A nuclear rotor with a frozen quasiparticle at spin 41/2: bounds from sums of squares

A rigid core with rotational constants a_k = 3, 12, 4 carries a fixed angular momentum j = (0, 0, 11/2). Its energy is Σ a_k (S_k − j_k)², less the constant 121. On the 42 states of S = 41/2, with [S_x, S_y] = iS_z,
H = 3 S_x² + 12 S_y² + 4 S_z² − 44 S_z.
Bound the lowest eigenvalue E.

Bounds are rounded outwards (lower ones down, upper ones up). Gaps and percentages come from the printed numbers, unless stated otherwise.

A coherent state along the unit vector n has ⟨S_x²⟩ = 410 n_x² + 10.25, so ⟨H⟩ = 1230 n_x² + 4920 n_y² + 1640 n_z² − 902 n_z + 194.75. At n = (0, 0, 1), E ≤ 932.8. At the unrounded minimum the curvatures of ⟨H⟩/S are 4.000 and 364.0, so harmonic fluctuations would lower its 932.75 by (√364.0 − √4.000)²/4, to 859.83 (uncertified). With m the projection on the unrounded best n, the states m = 39/2 and 37/2 lie 184 and 361 above m = 41/2, and |⟨41/2|H|37/2⟩| ≈ 129. Mixing m ≥ 37/2 gives E ≤ 891.48, m ≥ 33/2 gives E ≤ 876.82, m ≥ 25/2 gives E ≤ 866.63 and m ≥ 9/2 gives E ≤ 863.69.

Berezin–Lieb. H is an integral over coherent-state projectors, which resolve the identity, of a function found by S_x → 21.5 n_x and S_x² → 21.5·22 n_x² − 10.75. So E is at least that function's minimum on the sphere. The function is 1419 n_x² + 5676 n_y² + 1892 n_z² − 946 n_z − 204.25. Adding −1419 (n² − 1) and completing squares, E ≥ −204.25 + 1419 − 473²/473 ≥ 741.7.

Real squares. Adding −2.95 times the Casimir S_x² + S_y² + S_z² = 440.75 gives H − 1300.2125 = 0.05 S_x² + 9.05 S_y² + 1.05 S_z² − 44 S_z. Completing each square, E ≥ 1300.2125 − 22²/1.05 ≥ 839.2. Equality would need the sharp values S_x = 0, S_y = 0 and S_z ≈ 21.0, against ΔS_x ΔS_y ≥ |⟨S_z⟩|/2 ≈ 10.5.

Complex squares are positive too, and bring in the commutators:
A = 0.13 S_x + 1.08 iS_y, A†A = 0.0169 S_x² + 1.1664 S_y² − 0.1404 S_z,
B = 1.13 S_z − 21.46, B†B = 1.2769 S_z² − 48.4996 S_z + 460.5316.
With −2.87 times the Casimir,
H − 1264.9525 = 0.13 S_x² + 9.13 S_y² + 1.13 S_z² − 44 S_z = A†A/0.13 + B†B/1.13 + r S_y² − 21.46²/1.13,
where r = 9.13 − 1.08²/0.13 ≈ 0.16 > 0. So E ≥ 1264.9525 − 21.46²/1.13 ≥ 857.40.

Diagonalization gives E ≤ 863.6236, which is about 69.1 below the best coherent state's 932.75. Gaps are shares of that 69.1. The ground state's unrounded moments give ⟨A†A/0.13⟩ ≈ 1.5, ⟨B†B/1.13⟩ ≈ 4.5 and ⟨r S_y²⟩ ≈ 0.26. The harmonic estimate is too low by 5.5%. The best sums of squares of polynomials of degree d in the spin give these bounds, beside the (uncertified) moments of their dual solutions. Each row has its own certificate, which isn't printed, so d = 1 can beat the rounded squares above.
d | operators | E ≥ | gap | ⟨S_x²⟩ | ⟨S_y²⟩ | ⟨S_z²⟩ | ⟨S_z⟩ | time
1 | 4 | 857.5819 | 8.7% | 79.40 | 1.13 | 360.21 | 18.98 | 30 ms
2 | 9 | 863.6078 | 0.023% | 58.30 | 1.66 | 380.79 | 19.42 | 60 ms
3 | 16 | 863.6235 | 0.00014% | 58.16 | 1.66 | 380.93 | 19.42 | 0.2 s
exact | – | 863.6235 | – | 58.16 | 1.66 | 380.93 | 19.42 | –

For other spins, with the linear terms multiplied by S/20.5, the energy, that scale and each method's gap are below. The row S = 41/2 uses the figures above, and the others unrounded ones.
S | E ≤ | scale | Berezin–Lieb | real squares | d = 1 | d = 2
5 | 69.0 | 14.9 | 239% | 52% | 22% | 0.14%
10 | 228.5 | 31.9 | 199% | 43% | 14% | 0.045%
41/2 | 863.7 | 69.1 | 176% | 35% | 8.7% | 0.023%
41 | 3279.9 | 144 | 163% | 30% | 5.5% | 0.014%
82 | 12783.8 | 295 | 155% | 27% | 3.4% | ≤0.01%